Which excitation classes a density-matrix bound needs: nitrosoethylene (H₂CCHNO) with C2–N at 2.4 Å, (6e, 6o)

The model geometry is planar Cs, with these bond lengths in Å: C1–C2 1.33; C2–N 1.39; N–O 1.22; C1–H1 1.08; C1–H2 1.08; C2–H3 1.09. Angles: N–C2–C1 118°, O–N–C2 117°, H3–C2–C1 123°, H1–C1–C2 120°, H2–C1–C2 122°. Dihedrals: O–N–C2–C1 180°, N–C2–C1–H1 0°. From there C2–N is set to 2.4 Å, the pieces moving rigidly. H is the Coulomb Hamiltonian of 6 electrons in the 6 natural orbitals of a ¹A′ CASSCF/cc-pVDZ solution, with 12 inner orbitals (12 a′) kept full. This finite model is defined by its integrals in double precision, and its lower bounds say nothing about the continuum.

Orbitals (Cs labels; main atomic weights):
1 (a″): π(C1–C2); C1 2p 50%, C2 2p 49%
2 (a″): π(N–O); O 2p 59%, N 2p 40%
3 (a′): σ(C2–N); N 2p 44%, C2 2p 37%
4 (a′): σ*(C2–N); N 2p 41%, C2 2p 37%
5 (a″): π*(N–O); N 2p 57%, O 2p 40%
6 (a″): π*(C1–C2); C2 2p 50%, C1 2p 48%

The determinant Φ with occupations |222000⟩ lies at −206.5383 hartree. E is H's lowest singlet eigenvalue, in millihartree (mEh) from there, and −E will be called the correlation energy. If operators are sorted by whether each index is filled or empty in Φ, which classes tighten the lower bound?

Energy bounds are rounded outwards (lower ones down, upper ones up). The gaps and percentages that follow come from the printed numbers.

⟨H⟩ is linear in the one- and two-electron density matrices (the moments), so its minimum under conditions that every state obeys is a lower bound, here certified in interval arithmetic. The minimizing moments are called the optimum. With annihilators a, occupations n = a†a and their total N, ⟨B†B⟩ ≥ 0 for any linear combination B of monomials aa (D), a†a† (Q) or a†a (G). For aaa (T1) or a†aa (T2), the three-electron terms cancel in ⟨B†B + BB†⟩ ≥ 0. The moments are spin-invariant, and obey the sum rules ⟨X(N − 6)⟩ = ⟨XS_z⟩ = 0 for X = 1 or a†a.

Full CI (95 ¹A′ functions) gives a state Ψ with the leading weights |222000⟩ 0.723, |220200⟩ 0.161, |202020⟩ 0.045, |022002⟩ 0.030, |121101⟩ 0.011, |200220⟩ 0.010 and occupations 1.903, 1.875, 1.624, 0.376, 0.126, 0.096. Ψ proves E ≤ −177.165 and is numerically exact, so a lower bound's gap to that is its own slack. DQG gives E ≥ −183.67 in 0.1 s, a gap of 6.505 mEh, or 3.7% of the correlation energy.

Write o for an annihilator on the filled orbitals 1, 2 and 3, and v for one on the empty 4, 5 and 6. The column Φ has ⟨B†B⟩, or ⟨B†B + BB†⟩, in Φ for a monomial B on distinct spin orbitals. Moments are uncertified. Barring one class of monomials from the B of DQG gives:
class | monomials | Φ | E ≥ without it | factor on the gap
oo (D) | C(6,2) = 15 | 1 | −187.11 | ×1.53
ov (D) | 6×6 = 36 | 0 | −186.38 | ×1.42
vv (D) | C(6,2) = 15 | 0 | −187.69 | ×1.62
o†o† (Q) | C(6,2) = 15 | 0 | −185.53 | ×1.29
o†v† (Q) | 6×6 = 36 | 0 | −185.71 | ×1.31
v†v† (Q) | C(6,2) = 15 | 1 | −185.48 | ×1.28
o†o (G) | 6×6 = 36 | 0 | −786 | ×93.6
o†v (G) | 6×6 = 36 | 0 | −492 | ×48.4
v†o (G) | 6×6 = 36 | 1 | −382 | ×31.5
v†v (G) | 6×6 = 36 | 0 | −824 | ×99.4

Without vv, the optimum violates D, for example on orbitals 3 [σ(C2–N)], 4 [σ*(C2–N)] and 5 [π*(N–O)]. Take B₁ = a₅↓a₅↑ and B₂ = a₄↓a₃↑.
rounded mean of | Ψ | optimum
B₁†B₁ = n₅↑n₅↓ | 0.060 | 0.060
B₂†B₂ = n₃↑n₄↓ | 0.003 | 0.000
B₁†B₂ = a†₅↑a†₅↓a₄↓a₃↑ | 0.000 | 0.042
In the last column B₂ has a mean square of about zero, which by Cauchy–Schwarz leaves no room for such a cross term. For B = B₁ − 2B₂, ⟨B†B⟩ = 0.060 + 4×0.000 − 4×0.042 = −0.108, against 0.072 in Ψ.

Without o†v†, the optimum violates Q, for example on orbitals 2 [π(N–O)], 3 [σ(C2–N)] and 4 [σ*(C2–N)]. Take B₁ = a†₂↑a†₂↓ and B₂ = a†₃↑a†₄↓.
rounded mean of | Ψ | optimum
B₁†B₁ = (1−n₂↑)(1−n₂↓) = 1 − n₂↑ − n₂↓ + n₂↑n₂↓ | 0.060 | 0.064
B₂†B₂ = (1−n₃↑)(1−n₄↓) = 1 − n₃↑ − n₄↓ + n₃↑n₄↓ | 0.003 | 0.005
B₁†B₂ = a₂↓a₂↑a†₃↑a†₄↓ = a†₃↑a†₄↓a₂↓a₂↑ | 0.000 | 0.029
In the last column the cross term's size exceeds the Cauchy–Schwarz limit √(0.064×0.005) = 0.018. For B = B₁ − 2B₂, ⟨B†B⟩ = 0.064 + 4×0.005 − 4×0.029 = −0.032, against 0.072 in Ψ.

Without v†v, the optimum violates G, for example on orbitals 3 [σ(C2–N)], 4 [σ*(C2–N)] and 6 [π*(C1–C2)]. Take B₁ = a†₆↑a₃↓ and B₂ = a†₆↑a₄↓.
rounded mean of | Ψ | optimum
B₁†B₁ = n₃↓(1−n₆↑) = n₃↓ − n₃↓n₆↑ | 0.775 | 0.052
B₂†B₂ = n₄↓(1−n₆↑) = n₄↓ − n₄↓n₆↑ | 0.174 | −0.023
B₁†B₂ = (1 − n₆↑)a†₃↓a₄↓ | 0.000 | 0.467
The last column's −0.023 for B₂ is already impossible, and the cross term makes it worse. For B = B₁ − B₂, ⟨B†B⟩ = 0.052 − 0.023 − 2×0.467 = −0.905, against 0.949 in Ψ.

Now add one three-index class to DQG. An eigenvalue is the least value of a condition's mean square over B with coefficients of norm 1, here at the DQG optimum (– if above −10⁻⁵).
class | monomials | Φ | eigenvalue | E ≥ | gap closed
ooo (T1) | C(6,3) = 20 | 1 | – | −183.67 | 0%
oov (T1) | C(6,2)×6 = 90 | 0 | −0.013 | −181.84 | 28%
ovv (T1) | 6×C(6,2) = 90 | 0 | −0.015 | −181.74 | 30%
vvv (T1) | C(6,3) = 20 | 1 | – | −183.67 | 0%
o†oo (T2) | 6×C(6,2) = 90 | 0 | −0.00072 | −183.66 | 0.2%
o†ov (T2) | 6×6×6 = 216 | 0 | −0.017 | −181.89 | 27%
o†vv (T2) | 6×C(6,2) = 90 | 1 | – | −183.67 | 0%
v†oo (T2) | 6×C(6,2) = 90 | 1 | – | −183.67 | 0%
v†ov (T2) | 6×6×6 = 216 | 0 | −0.017 | −181.63 | 31%
v†vv (T2) | 6×C(6,2) = 90 | 0 | −0.0017 | −183.65 | 0.3%

Within v†ov, the DQG optimum violates T2, for example on orbitals 1 [π(C1–C2)], 3 [σ(C2–N)], 4 [σ*(C2–N)] and 6 [π*(C1–C2)]. Take B₁ = a†₄↓a₆↑a₃↓ and B₂ = a†₄↓a₄↑a₁↓ (braces are anticommutators).
rounded mean of | Ψ | DQG
{B₁†, B₁} = n₃↓(1−n₄↓)n₆↑ + (1−n₃↓)n₄↓(1−n₆↑) = n₄↓ − n₃↓n₄↓ + n₃↓n₆↑ − n₄↓n₆↑ | 0.207 | 0.200
{B₂†, B₂} = n₁↓n₄↑(1−n₄↓) + (1−n₁↓)(1−n₄↑)n₄↓ | 0.009 | 0.001
{B₁†, B₂} = [(1−n₄↓) + n₄↓]a†₃↓a†₆↑a₄↑a₁↓ = a†₃↓a†₆↑a₄↑a₁↓ | −0.035 | −0.038
In the last column the cross term's size exceeds the Cauchy–Schwarz limit √(0.200×0.001) = 0.014. For B = B₁ + 4B₂, ⟨B†B + BB†⟩ = 0.200 + 16×0.001 − 8×0.038 = −0.088, against 0.071 in Ψ. Alone, this 2×2 block gives E ≥ −183.56, closing 1.7% of the gap.

Two classes in the same B also bring their cross terms. The best six of the 21 pairs within T1 or T2:
pair | their separate shares | E ≥ | gap closed
oov with ovv | 28% and 30% | −179.43 | 65%
o†ov with v†ov | 27% and 31% | −179.60 | 63%
v†ov with v†vv | 31% and 0.3% | −180.62 | 47%
o†ov with v†vv | 27% and 0.3% | −180.75 | 45%
o†oo with v†ov | 0.2% and 31% | −180.83 | 44%
o†vv with v†ov | 0% and 31% | −181.00 | 41%

Across oov and ovv, the DQG optimum violates T1, for example on orbitals 1 [π(C1–C2)], 2 [π(N–O)], 3 [σ(C2–N)], 4 [σ*(C2–N)] and 5 [π*(N–O)]. Take B₁ = a₅↑a₂↑a₁↑ and B₂ = a₅↑a₄↑a₃↑.
rounded mean of | Ψ | DQG
{B₁†, B₁} = n₁↑n₂↑n₅↑ + (1−n₁↑)(1−n₂↑)(1−n₅↑) = 1 − n₁↑ − n₂↑ − n₅↑ + n₁↑n₂↑ + n₁↑n₅↑ + n₂↑n₅↑ | 0.0011 | 0.0010
{B₂†, B₂} = n₃↑n₄↑n₅↑ + (1−n₃↑)(1−n₄↑)(1−n₅↑) | 0.0034 | −0.0005
{B₁†, B₂} = [n₅↑ + (1−n₅↑)]a†₁↑a†₂↑a₄↑a₃↑ = a†₁↑a†₂↑a₄↑a₃↑ | 0.0000 | 0.0021
The last column's −0.0005 for B₂ is already impossible, and the cross term makes it worse. For B = B₁ − B₂, ⟨B†B + BB†⟩ = 0.0010 − 0.0005 − 2×0.0021 = −0.0037, against 0.0045 in Ψ. Alone, this 2×2 block gains next to nothing.

Across o†ov and v†ov, the DQG optimum violates T2, for example on orbitals 1 [π(C1–C2)], 3 [σ(C2–N)], 4 [σ*(C2–N)] and 6 [π*(C1–C2)]. Take B₁ = a†₃↑a₆↑a₁↑ and B₂ = a†₄↓a₆↑a₁↓.
rounded mean of | Ψ | DQG
{B₁†, B₁} = n₁↑(1−n₃↑)n₆↑ + (1−n₁↑)n₃↑(1−n₆↑) = n₃↑ − n₁↑n₃↑ + n₁↑n₆↑ − n₃↑n₆↑ | 0.0082 | 0.0029
{B₂†, B₂} = n₁↓(1−n₄↓)n₆↑ + (1−n₁↓)n₄↓(1−n₆↑) | 0.0016 | 0.0004
{B₁†, B₂} = −[n₆↑ + (1−n₆↑)]a†₁↑a†₄↓a₃↑a₁↓ = −a†₁↑a†₄↓a₃↑a₁↓ | −0.0001 | −0.0031
In the last column the cross term's size exceeds the Cauchy–Schwarz limit √(0.0029×0.0004) = 0.0011. For B = B₁ + B₂, ⟨B†B + BB†⟩ = 0.0029 + 0.0004 − 2×0.0031 = −0.0029, against 0.0096 in Ψ. Alone, this 2×2 block gives E ≥ −183.63, closing 0.6% of the gap.

From the best pair, classes are added according to the eigenvalue that they expose at the last optimum.
added | eigenvalue | spin-adapted operators | E ≥ | gap over −E | DQG gap closed | seconds
oov, ovv | −0.017 | 72 | −179.43 | 1.3% | 65% | 0.2
ooo | −0.0024 | 81 | −178.835 | 0.94% | 74% | 0.2
vvv | −0.0013 | 90 | −178.604 | 0.81% | 78% | 0.2
v†ov | −0.00056 | 171 | −178.566 | 0.79% | 78% | 0.3
o†oo, o†vv | −0.0056 | 243 | −178.150 | 0.56% | 85% | 0.4
o†ov | −0.0012 | 324 | −177.817 | 0.37% | 90% | 0.6
v†oo | −0.0014 | 360 | −177.631 | 0.26% | 93% | 0.8
v†vv | −0.00087 | 396 | −177.386 | 0.12% | 97% | 0.9

With 18% of the operators, oov and ovv bring 67% of what all of T1 and T2 bring.